A bound from hypervirial identities for an octic potential on the line

A particle on the line has H = −d²/dx² + V with V = x⁸ − x⁴/4 − x² (ħ²/2m = 1). E₀ is its lowest energy. Bound E₀ from below using only the relations between the moments of an eigenstate.

Bounds are rounded outwards (lower ones down, upper ones up). Gaps and percentages come from the rounded numbers as printed.

The ground state has no node, so work among even states. By symmetry all formulas are written for x > 0.

In an eigenstate the commutator of H with xⁿ⁺¹ d/dx averages to zero. Eliminating ψ′² by the equation of motion leaves E⟨xⁿ⟩ = ⟨xⁿV + xⁿ⁺¹V′/(2n + 2)⟩ − (n(n − 1)/4)⟨xⁿ⁻²⟩. A combination of these reads E⟨w⟩ = ⟨wU⟩, and if its weight w(x) is positive then E ≥ inf U.

Here
  n = 0: E = ⟨5x⁸ − 3x⁴/4 − 2x²⟩
  n = 2: E⟨x²⟩ = ⟨7x¹⁰/3 − 5x⁶/12 − 4x⁴/3 − 1/2⟩
  n = 4: E⟨x⁴⟩ = ⟨9x¹²/5 − 7x⁸/20 − 6x⁶/5 − 3x²⟩
  n = 6: E⟨x⁶⟩ = ⟨11x¹⁴/7 − 9x¹⁰/28 − 8x⁸/7 − 15x⁴/2⟩
The weight w = x⁶ − 2x⁴ − x²/6 + 3/2 = x²(x² − 3/2)² + (x² − 29/24)² + 23/576 gives wU = 11x¹⁴/7 − 18x¹²/5 − 179x¹⁰/252 + 247x⁸/35 + 889x⁶/360 − 605x⁴/72 + 3x² + 1/12, and
  (6x⁶ − 12x⁴ − x² + 9)(U − 1/18) = 66x¹⁴/7 − 108x¹²/5 − 179x¹⁰/42 + 1482x⁸/35 + 869x⁶/60 − 199x⁴/4 + 325x²/18 = x²(x² − 1/2)²[(x² − 3/2)²(66x⁴/7 + 564x²/35 + 5786/945) + 4187x⁴/1890 + 1097x²/126] + 32x²(x² − 2/3)² + 37x⁴/840 + 109x²/280 ≥ 0
so E₀ ≥ 1/18 > 0.05.

Upper bound. The mean energy of any trial state is at least E₀. The state ψ = e^(−ax²/2) has ⟨xⁿ⁺²⟩/⟨xⁿ⟩ = (n + 1)/(2a), and kinetic energy a/2. So ⟨H⟩ = a/2 + 105/(16a⁴) − 3/(16a²) − 1/(2a), which has a minimum near a = 2.09, and a = 2 gives E₀ ≤ 1 + 105/256 − 3/64 − 1/4 = 285/256 < 1.12.

A more flexible state does better. Take ψ = (1 + 2x²)φ with φ = e^(−7x²/4), so that ψ′/φ = x/2 − 7x³. Averaging over the normalized φ², ⟨xⁿ⁺²⟩/⟨xⁿ⟩ = (n + 1)/7, so ⟨x²⟩ = 1/7, ⟨x⁴⟩ = 3/49, ⟨x⁶⟩ = 15/343, ⟨x¹⁰⟩ = 135/2401 and ⟨x¹²⟩ = 1485/16807. Then
  norm = ⟨4x⁴ + 4x² + 1⟩ = 12/49 + 4/7 + 1 = 89/49
  kinetic = ⟨49x⁶ − 7x⁴ + x²/4⟩ = 15/7 − 3/7 + 1/28 = 7/4
  potential = ⟨4x¹² + 4x¹⁰ − 5x⁶ − 17x⁴/4 − x²⟩ = 5940/16807 + 540/2401 − 75/343 − 51/196 − 1/7 = −2917/67228
and E₀ ≤ (7/4 − 2917/67228)/(89/49) = 28683/30527 < 0.94.

So 0.05 ≤ E₀ ≤ 0.94, a gap of 61% of the zero-point energy (1.46). Numerically (uncertified) E₀ ≈ 0.877. On the same scale the lower bound misses it by 57%, and the upper bounds 1.12 and 0.94 by 17% and 4.3%.